Two qubits with ZZ coupling, and one mode with anisotropic coupling

With Pauli matrices X, Y, Z and an untruncated oscillator a, in units of a's quantum,
H = 1.5(Z₁ + Z₂) − 0.5Z₁Z₂ + a†a + [(0.4(X₁ + X₂) + 0.2i(Y₁ + Y₂))a† + h.c.].
Bound the ground energy E from below, by sums of squares and by constraints on the ground state's moments.

Bounds are rounded outwards (lower ones down, upper ones up). Gaps and percentages come from the printed numbers.

H is real and commutes with Z₁Z₂(−1)^(a†a) and the relabelling (2 → 1, 1 → 2). A Ritz state with up to 6 quanta gives E ≤ −3.64805747, which is S ≈ 0.148 below the uncoupled level at −3.500. Dropping the square A†A with A = 0.4(X₁ + X₂) + 0.2i(Y₁ + Y₂) + a leaves −0.4 + 1.66(Z₁ + Z₂) − 0.32X₁X₂ − 0.08Y₁Y₂ − 0.5Z₁Z₂, so E ≥ −4.2287, a gap of 3.9 S.

Any other squares A†A may be dropped too, if what remains acts on the qubits alone. Letting A combine a, a† and qubit operators of the same symmetry gives −3.6501, closing 99.6% of that gap. Further terms in A, the best pair first, with the runners-up in brackets:
X₁X₂a and X₁X₂a†: −3.64831, 99.96% closed (in their place, the pair with Z₁Z₂a would reach about −3.64833 and that with Y₁Y₂a −3.64847).

Pruned and rounded, such a certificate is H = R + Σ Qᵢⱼvᵢ†vⱼ, with Q positive semidefinite and given by its lower triangle:
v = (X₁ + X₂, i(Y₁ + Y₂), X₁Z₂ + Z₁X₂, a, a†, X₁X₂a),
Q = [0.548; −0.512, 0.498; 0.024, −0.02, 0.003; 0.072, −0.022, −0.005, 0.425; 0.252, −0.246, 0.01, 0, 0.122; 0.076, 0.005, 0.024, 0, 0, 0.453].
Expanding reproduces H's terms with oscillators, here up to adjoints and relabelling:
X₁a: 0.072 + 0.252 + 0.076 = 0.4
iY₁a: 0.022 − 0.246 + 0.024 = −0.2
a†a: 0.425 + 0.122 + 0.453 = 1
X₁Z₂a: −0.005 − 0.005 + 0.01 = 0
What remains is R = −2.22 + 0.428(Z₁ + Z₂) − 1.016X₁X₂ − 1.002Y₁Y₂ − 0.58Z₁Z₂, whose lowest eigenvalue gives E ≥ −3.658. This short version closes 98% of the first gap.

Allowing every A that is linear in the oscillator is the same as minimizing ⟨H⟩ over moments of degree 2 with all ⟨A†A⟩ ≥ 0, and gives −3.6480604. An eigenstate also has ⟨[H, O]⟩ = 0.
A ground state has ⟨O†[H, O]⟩ ≥ 0 as well, since O cannot lower its energy. One case limits the fourth moment:
O = a²: ⟨0.8(X₁a†²a + X₂a†²a) + 0.4i(Y₁a†²a + Y₂a†²a) + 2a†²a²⟩ ≤ 0.

In the table O runs over the products whose commutator fits the degree, and ⟨Oᵢ†[H, Oⱼ]⟩ is a positive matrix.
constraints | moments | lower bound | gap/S | time
degree 2: squares | 19 | −3.6480604 | 2.0e-5 | 10 ms
and [H, O] | 19 | −3.6480587 | 8.3e-6 | 10 ms
and O†[H, O] | 19 | −3.6480587 | 8.3e-6 | 40 ms
degree 4: squares alone | 44 | −3.6480604 | 2.0e-5 | 20 ms
and O†[H, O] for O = a² | 44 | −3.64805799 | 3.5e-6 | 30 ms
and [H, O] | 44 | −3.64805769 | 1.5e-6 | 30 ms
and O†[H, O] | 44 | −3.64805749* | 1.4e-7 | 50 ms
*Proved, but the solver was too inaccurate to tell whether these constraints give more.
Squares of degree 4 alone gain nothing, as their quartic terms cannot cancel. The solver's residuals are bounded with the ground state's ‖aᵏψ‖ ≤ 1.2ᵏ, which follows from taking those powers for O. Maximizing ⟨H⟩ under the last row's constraints gives E ≤ −3.6480574 with no trial state.

With ⟨H⟩ held below the Ritz bound, the sixth row encloses these moments of the equal mixture of ground states:
moment | first row's optimum (uncertified) | proved
⟨Z₁⟩ | −0.969 | [−0.9690, −0.9689]
⟨Z₁Z₂⟩ | 0.941 | [0.9408, 0.9409]
⟨X₁a⟩ | −0.132 | [−0.1325, −0.1324]
⟨iY₁a⟩ | 0.116 | [0.1164, 0.1165]
⟨a²⟩ | 0.059 | [0.0593, 0.0594]
⟨a†a⟩ | 0.034 | [0.0342, 0.0343]